Weighted clusters for the mixed-field Ising antiferromagnet on the simple cubic lattice, g = 6, h = 1.5

Spins 1/2 with Pauli matrices X, Y, Z sit on the infinite simple cubic lattice. Its 3D cell has one site (A), and A(1,0,0) is A shifted by (1,0,0) cells. Each cell's three bonds are equivalent, with J = 1: A–A(1,0,0), A–A(0,1,0), A–A(0,0,1).
H = Σ J ZᵢZⱼ − h Σ Xᵢ − g Σ Zᵢ counts each bond once, with g = 6 and h = 1.5. Bound the ground-state energy per site, e.

Bounds are rounded outwards (lower ones down, upper ones up), and a tiny safety margin can shift even round values. Gaps and percentages come from the printed numbers.

Let z be the mean of ⟨ZZ⟩ over the bonds, x that of ⟨X⟩ over the sites and m that of ⟨Z⟩ over the sites. Then e = 3z − 1.5 x − 6m. A site's X term anticommutes with its half of its bonds plus its Z term, of norm 9. Their squares add, so e ≥ −√(1.5² + 9²) ≥ −9.1242.

Any state bounds e from above. These repeat a unit along the given cell vectors, perhaps with commuting or disjoint gates on top, so that interval arithmetic can evaluate them on the infinite lattice.
optimized unit | repeated by | e ≤
two unentangled spins | (1,1,0) (1,0,1) (0,1,1) | −3.8495
two spins with 6 commuting gates exp(−iθSᶻSᶻ), one a bond, in local axes | (1,1,0) (1,0,1) (0,1,1) | −3.8729
one 16-site cluster | (2,−2,0) (1,1,2) (1,1,−2) | −3.8627
one 16-site cluster joined by four 4-site gates | (2,−2,0) (1,1,2) (1,1,−2) | −3.8722

For Anderson's cluster bound, spread one cell's total couplings, 3 for z, −1.5 for x and −6 for m, over the matching terms in a cluster, to make an operator W. Averaged over its symmetry copies, ⟨W⟩ = e in the ground state, so e ≥ λ for its lowest eigenvalue λ. The weights can be tuned, and other terms added with weights that cancel over equivalent places, since neither changes that average. These are six of 33 clusters tried with tuned weights, each the best trade-off of bound and simplicity in its size range, except III, picked as a weaker contrast:
I, A with four of its six neighbours: A, A(0,1,0), A(0,−1,0), A(0,0,1), A(0,0,−1)
II, A with its six neighbours: A, A(1,0,0), A(−1,0,0), A(0,1,0), A(0,−1,0), A(0,0,1), A(0,0,−1)
III, a hexagon with two of its 20 neighbours: A, A(1,0,0), A(1,1,0), A(1,1,1), A(0,1,1), A(0,0,1), A(0,1,0), A(1,0,1)
IV, A with its six neighbours and two further sites: A, A(−1,0,0), A(1,0,0), A(−2,0,0), A(2,0,0), A(0,1,0), A(0,−1,0), A(0,0,1), A(0,0,−1)
V, a bond with eight of its ten neighbours: A, A(1,0,0), A(0,1,0), A(0,−1,0), A(0,0,1), A(0,0,−1), A(1,1,0), A(1,−1,0), A(1,0,1), A(1,0,−1)
VI, a bond with its ten neighbours: A, A(1,0,0), A(−1,0,0), A(2,0,0), A(0,1,0), A(0,−1,0), A(0,0,1), A(0,0,−1), A(1,1,0), A(1,−1,0), A(1,0,1), A(1,0,−1)

The table has certified lower bounds on e, with the number of free weights in brackets. The gap is from a row's best bound to the best trial state's energy, relative to that energy's magnitude, 3.8729.
cluster | sites | bonds | equal weights | tuned weights | added pair terms | added three-site terms | gap | seconds
I | 5 | 4 | −6.7175 | −3.9653 (2) | −3.9653 (3) | none free | 2.4% | <0.1
II | 7 | 6 | −7.3976 | −3.9351 (2) | −3.9351 (3) | none free | 1.6% | 0.4
III | 8 | 12 | −3.9551 | none free | none free | none free | 2.1% | <0.1
IV | 9 | 8 | −6.3567 | −3.9304 (8) | −3.9234 (33) | −3.9222 (109) | 1.3% | 37
V | 10 | 13 | −4.6478 | −3.9285 (4) | −3.9209 (16) | −3.9190 (72) | 1.2% | 13
VI | 12 | 15 | −5.2030 | −3.9176 (7) | −3.9074 (38) | not run | 0.89% | 26
On VI, tuned weights close 97% of the gap from −5.2030 and added pair terms 0.77%. The 7 sites of II beat the 8 of III by 0.02.

Number the sites of II from 1 to 7. Each row's terms share its weight evenly.
for | terms | equal weight | mean in a ground state of that W | tuned weight
z | 1–2, 1–3, 1–4, 1–5, 1–6, 1–7 | 3 | −0.983 | 3
x | 1 | −3/14 | 0.102 | −1.02
x | 2, 3, 4, 5, 6, 7 | −9/7 | 0.156 | −0.48
m | 1 | −6/7 | −0.995 | −3.23
m | 2, 3, 4, 5, 6, 7 | −36/7 | 0.988 | −2.77
Equal weights let m be −0.995 on site 1 but 0.988 on the equivalent site 2. Tuning gives these two terms the weights −3.2 and −0.46, and both means become 0.583 in a mixture of the tuned W's lowest states. With these rounded weights, interval Cholesky factorization proves W ≥ −3.9351, so e ≥ −3.9351.

The best lower bound is the table's entry for VI with added pair terms, whose certificate isn't printed. So −3.9074 ≤ e ≤ −3.8729, which is 0.0234 to 0.0579 below the unentangled state's −3.8495. Diagonalizing 16 sites with periods (2,2,0) (2,−1,1) (1,−1,−2) gives an uncertified −3.9007.
uncertified mean | optimum of cluster VI | best trial state | difference × coefficient in e
z | 0.2555 | 0.2736 | 0.0543
x | 0.6844 | 0.6721 | 0.0185
m | 0.6079 | 0.6142 | −0.0378
The last column adds up to 0.0350, which differs from cluster VI's gap of 0.0345 owing to rounding.

Retuning cluster V, without added terms, at other values of h gives these bounds, beside its uncertified means:
h | e ≥ | z | x | m
0 | −3.0001 | −0.21 | 0.00 | 0.39
0.5 | −3.2823 | 0.22 | 0.59 | 0.61
1 | −3.5934 | 0.23 | 0.65 | 0.61
2 | −4.2836 | 0.22 | 0.73 | 0.58
2.5 | −4.6553 | 0.21 | 0.76 | 0.57
3.5 | −5.4382 | 0.19 | 0.81 | 0.53
Used as a trial state at another h, the original ground state has energy e + (−x)(h − 1.5), which can't be below that row's bound. Since e ≤ −3.8729, h = 2.5 gives x ≤ (−4.6553 + 3.8729)/(−1) ≤ 0.783 and h = 0.5 gives x ≥ (−3.2823 + 3.8729)/1 ≥ 0.590.